Eight strictly correlated electrons in a super-Gaussian dot with a dome-shaped core

In the continuous plane, eight electrons have a density ρ that is the sum of a part ∝ √(1 − r²/4) for r < 2, holding 6, and a part ∝ exp(−r³/27), holding 2. Pairs at distance d repel with w = 1/d. V is the least mean repulsion of any plan, a joint distribution of the 8 positions with density ρ.

Bounds on V are rounded outwards (lower ones down, upper ones up), and percentages come from the printed numbers unless stated otherwise.

A first bound uses only ∫r²ρ ≈ 6·1.6 + 2·5.935 = 21.47. As Σ_{i<j} d² = 8Σ|r_i|² − |Σr_i|², the mean d² of the 28 pairs is at most (2/7)·21.47 ≈ 6.134, and since w is falling and convex in d², V is at least 28 times w at that d²: V ≥ 11.3.

Upper bounds. The mean number N(r) within r is 1, 2, … at r = 0.641, 0.919, 1.14, 1.35, 1.54, 1.75, 2.17. Cut ρ into 1600 thin annuli of equal weight, deal them into 200 equally likely configurations, optimize each one's angles and rotate it at random. Placing electrons at N(r) = t, 1 + t, 2 + t, … for 0 < t < 1 gives V ≤ 14.949, the zigzag t, 2 − t, 2 + t, 4 − t, 4 + t, … gives 14.881, and annealing the deal gives 14.861 (3 s).

Lower bounds. Suppose w ≥ g = u(r) + u(r′) + Σ_{l≤L} K_l(r, r′) cos lθ at all radii and mutual angles θ, where each kernel K_l is positive semidefinite. Summed over all pairs and self-pairs, its term is a sum of squared multipole moments, which average at least those of ρ (zero for l > 0). So V ≥ 7∫ρu + ½∬ρρK₀ − ½Σ∫ρK_l(r, r). A semidefinite program finds g in 18 radial splines, and interval arithmetic checks it everywhere, lowering it slightly where needed. Gaps to the best plan are relative to its repulsion:
L | unknowns | V ≥ | gap | time | g at r = r′ = 1.3
0 | 171 | 11.058 | 26% | 4 s | 0.385
1 | 342 | 13.768 | 7.4% | 5 s | 0.540 + 0.217 cos θ
2 | 513 | 14.563 | 2.0% | 7 s | 0.626 + 0.335 cos θ + 0.093 cos 2θ
3 | 684 | 14.786 | 0.50% | 8 s | 0.677 + 0.408 cos θ + 0.147 cos 2θ + 0.040 cos 3θ
4 | 855 | 14.820 | 0.28% | 9 s | 0.702 + 0.448 cos θ + 0.178 cos 2θ + 0.061 cos 3θ + 0.013 cos 4θ
6 | 1197 | no gain | 0.28% | 14 s | 0.703 + 0.450 cos θ + 0.180 cos 2θ + 0.062 cos 3θ + 0.014 cos 4θ
Terms of g under 0.0005 in size are left out.

So 14.820 ≤ V ≤ 14.861. What follows is uncertified. In the best plan, multipole fluctuations account for 5% of the unrounded gap (l = 0), 6% (l = 1), 6% (l = 2), 4% (l = 3) and 2% (l = 4). The rest is any other l, w − g on the plan's pairs, and discretization.

The bound's derivative approximates the Kantorovich potential v = δV/δρ; a trap −v would balance the repulsion. The last three columns are averages over the best plan, for an electron at r and for the count within r:
r | N(r) | ρ | v − v(3.6) | r² × outward force | distance to nearest neighbour | count's variance
0.28 | 0.19 | 0.79 | 3.67 | 0.03 | 1.2 | 0.16
0.49 | 0.59 | 0.77 | 3.55 | 0.19 | 1.2 | 0.24
0.75 | 1.36 | 0.74 | 3.29 | 0.72 | 1.2 | 0.23
0.95 | 2.13 | 0.71 | 3.02 | 1.36 | 1.2 | 0.39
1.1 | 2.80 | 0.67 | 2.79 | 1.96 | 1.2 | 0.61
1.3 | 3.77 | 0.62 | 2.46 | 2.82 | 1.2 | 0.18
1.4 | 4.28 | 0.58 | 2.29 | 3.25 | 1.3 | 0.50
1.6 | 5.30 | 0.50 | 1.96 | 4.14 | 1.3 | 1.56
1.7 | 5.79 | 0.44 | 1.81 | 4.47 | 1.3 | 1.22
1.9 | 6.62 | 0.28 | 1.49 | 5.00 | 1.4 | 0.27
2.7 | 7.37 | 0.038 | 0.612 | 6.20 | 2.0 | 0.23
3.6 | 7.81 | 0.014 | 0 | 6.79 | 2.7 | 0.15

How closely the rounded series for g follow w at r = r′ = 1.3 (rounded and not yet lowered, they can slightly exceed it):
θ | w | L = 1 | L = 2 | L = 4 | L = 6
15° | 2.947 | 0.750 | 1.030 | 1.339 | 1.344
30° | 1.486 | 0.728 | 0.963 | 1.172 | 1.176
45° | 1.005 | 0.693 | 0.863 | 0.963 | 0.963
60° | 0.769 | 0.649 | 0.747 | 0.770 | 0.769
75° | 0.632 | 0.596 | 0.632 | 0.627 | 0.627
90° | 0.544 | 0.540 | 0.533 | 0.537 | 0.537
105° | 0.485 | 0.484 | 0.459 | 0.482 | 0.481
120° | 0.444 | 0.432 | 0.412 | 0.444 | 0.443
150° | 0.398 | 0.352 | 0.382 | 0.397 | 0.396
180° | 0.385 | 0.323 | 0.384 | 0.384 | 0.385

Each program's dual is a relaxed pair distribution. In any plan 8 + 2⟨Σ_{i<j} cos lθ⟩ is a mean square, but these distributions need to keep it nonnegative only for l ≤ L:
l | L = 1 | L = 2 | L = 4 | L = 6 | plan
1 | 0.5 | 0.1 | 0.1 | 0.1 | 0.1
2 | −42 | 2.0 | 1.5 | 1.5 | 1.9
3 | 29 | −30 | 2.9 | 3.0 | 1.3
4 | 45 | 35 | 0.9 | 0.8 | 1.1
5 | −20 | 8 | 8 | 8 | 2.9
6 | −15 | 28 | 25 | 28 | 25

Some of the plan's configurations, as radii and angles from the outermost, with their repulsion before rounding:
4.0 at 0°, 1.5 at 178°, 1.4 at 238°, 1.4 at 118°, 1.3 at 296°, 1.3 at 60°, 1.0 at 358°, 0.20 at 180°: repulsion 14.7
3.3 at 0°, 1.6 at 179°, 1.5 at 115°, 1.5 at 294°, 1.3 at 54°, 1.1 at 237°, 0.82 at 349°, 0.35 at 149°: repulsion 14.9
3.1 at 0°, 1.8 at 75°, 1.7 at 251°, 1.6 at 182°, 1.2 at 315°, 0.95 at 124°, 0.81 at 26°, 0.45 at 232°: repulsion 14.8
2.4 at 0°, 1.9 at 75°, 1.8 at 253°, 1.7 at 181°, 1.1 at 312°, 0.99 at 125°, 0.72 at 32°, 0.53 at 223°: repulsion 15.0
2.4 at 0°, 2.1 at 115°, 1.7 at 288°, 1.6 at 186°, 1.2 at 55°, 0.87 at 238°, 0.70 at 340°, 0.61 at 133°: repulsion 14.9